Effective mass along ∇x from the ground state's density, in a base-centred orthorhombic lattice with space group Cmme

In the infinite continuum, H = −∇² + (∇²√ρ)/√ρ has ground state √ρ, where

ρ = 1 + 0.35 C₁ + 0.7 C₂
C₁ = cos z
C₂ = cos x sin y sin z

The coordinates are the phases of the reciprocal basis vectors, in which ∇² = ∂x² + 1.5∂y² + 0.5∂z². For small k along ∇x the lowest band is φ|k|². Bound φ = m/m*, which is also a mean-field condensate's superfluid fraction at this density.

Bounds are rounded outwards (lower ones down, upper ones up). Percentages come from the printed numbers.

For periodic u, the state √ρ exp(iκ(x + u)) has energy κ²J, where J = ⟨ρ|∇(x + u)|²⟩ is a mean over the cell. The best u is exact to order κ², so φ = min J. Subdividing the cell proves 0.21 ≤ ρ ≤ 1.79, so φ ≥ 0.21. By Cauchy–Schwarz, any conserved current also gives a lower bound. A uniform one gives φ ≥ 1/⟨1/ρ⟩ ≥ 0.85, and straight streamlines (Leggett) the mean of each line's harmonic mean, φ ≥ 0.93. At fixed x, ρ averages to 1, so no u(x) improves on φ ≤ 1.

Any u has a residual r = ∇·ρ∇(x + u), and correcting it would lower J by exactly ⟨r (−∇·ρ∇)⁻¹ r⟩. Replacing ρ there by its extremes puts the minimum between J − R/0.21 and J − R/1.79, where R = ⟨r (−∇²)⁻¹ r⟩. These six waves are needed, with −∇²f = tf:

wave | t | mean square
f₁ = sin x sin y sin z | 3 | 1/8
f₂ = sin 2x | 4 | 1/2
f₃ = sin x sin y sin 2z | 4.5 | 1/8
f₄ = sin 2x cos 2z | 6 | 1/4
f₅ = sin 2x cos 2y | 10 | 1/4
f₆ = sin 2x cos 2y cos 2z | 12 | 1/8

∇x·∇C₁ = 0 and ∇x·∇C₂ = −f₁. So u = 0 has r = −0.7 f₁ and R = 0.7²×(1/8)/3 ≈ 0.02041667, giving 0.902 ≤ φ ≤ 0.989, which gains nothing from below. Next vary u in f₁.

−∇·(C₁∇f₁) = (7/4) f₃
−∇·(C₂∇f₁) = (1/4) f₂ − (3/8) f₄ − (5/8) f₅ + (3/4) f₆

With coefficient c₁, J = 1 + 0.175 c₁ + 0.375 c₁². Near its minimum, u = −0.23 f₁ has J ≈ 0.97959 and
r = −0.01 f₁ + 0.04025 f₂ + 0.140875 f₃ − 0.060375 f₄ − 0.100625 f₅ + 0.12075 f₆.
Then R ≈ 0.00131 (its largest parts being 42% from f₃, 19% from f₅ and 15% from f₂), so 0.9733 ≤ φ ≤ 0.9789. The best u has the symmetry of ∇x·∇ρ, and all such waves up to a cutoff give:

symmetrized waves in u | J ≤ | φ ≥ | φ ≤ | width/(1 − φ) | time
1 with t ≤ 3 | 0.9796 | 0.9731 | 0.9789 | 26% | 0.4 ms
4 with t ≤ 4.5 | 0.9788 | 0.9757 | 0.9784 | 12% | 0.5 ms
10 with t ≤ 10.5 | 0.97823 | 0.97727 | 0.97812 | 3.9% | 0.4 ms
22 with t ≤ 16.5 | 0.97798 | 0.97786 | 0.97797 | 0.50% | 0.5 ms
50 with t ≤ 28.5 | 0.977944 | 0.977931 | 0.977943 | 0.054% | 0.7 ms
114 with t ≤ 51 | 0.97793989 | 0.97793924 | 0.97793982 | 0.0026% | 6 ms

So 1.02255780 ≤ m*/m ≤ 1.02255842. Second order in ρ − 1 gives 1 − 0.02041667, which is provably too high, by about 7.5% of 1 − φ. Along ∇y, φ lies in [0.9665, 0.9666], so that direction is heavier. Along ∇z, φ lies in [0.9237, 0.9238], so that direction is heavier.

Changing the modulation gives:

ρ | second order | certified φ
1 + 0.175 C₁ + 0.35 C₂ | 0.9949 | [0.9948, 0.9949]
1 + 0.7 C₂ | 0.9796 | [0.9786, 0.9787]
1 + 0.35 C₁ | 1 | 1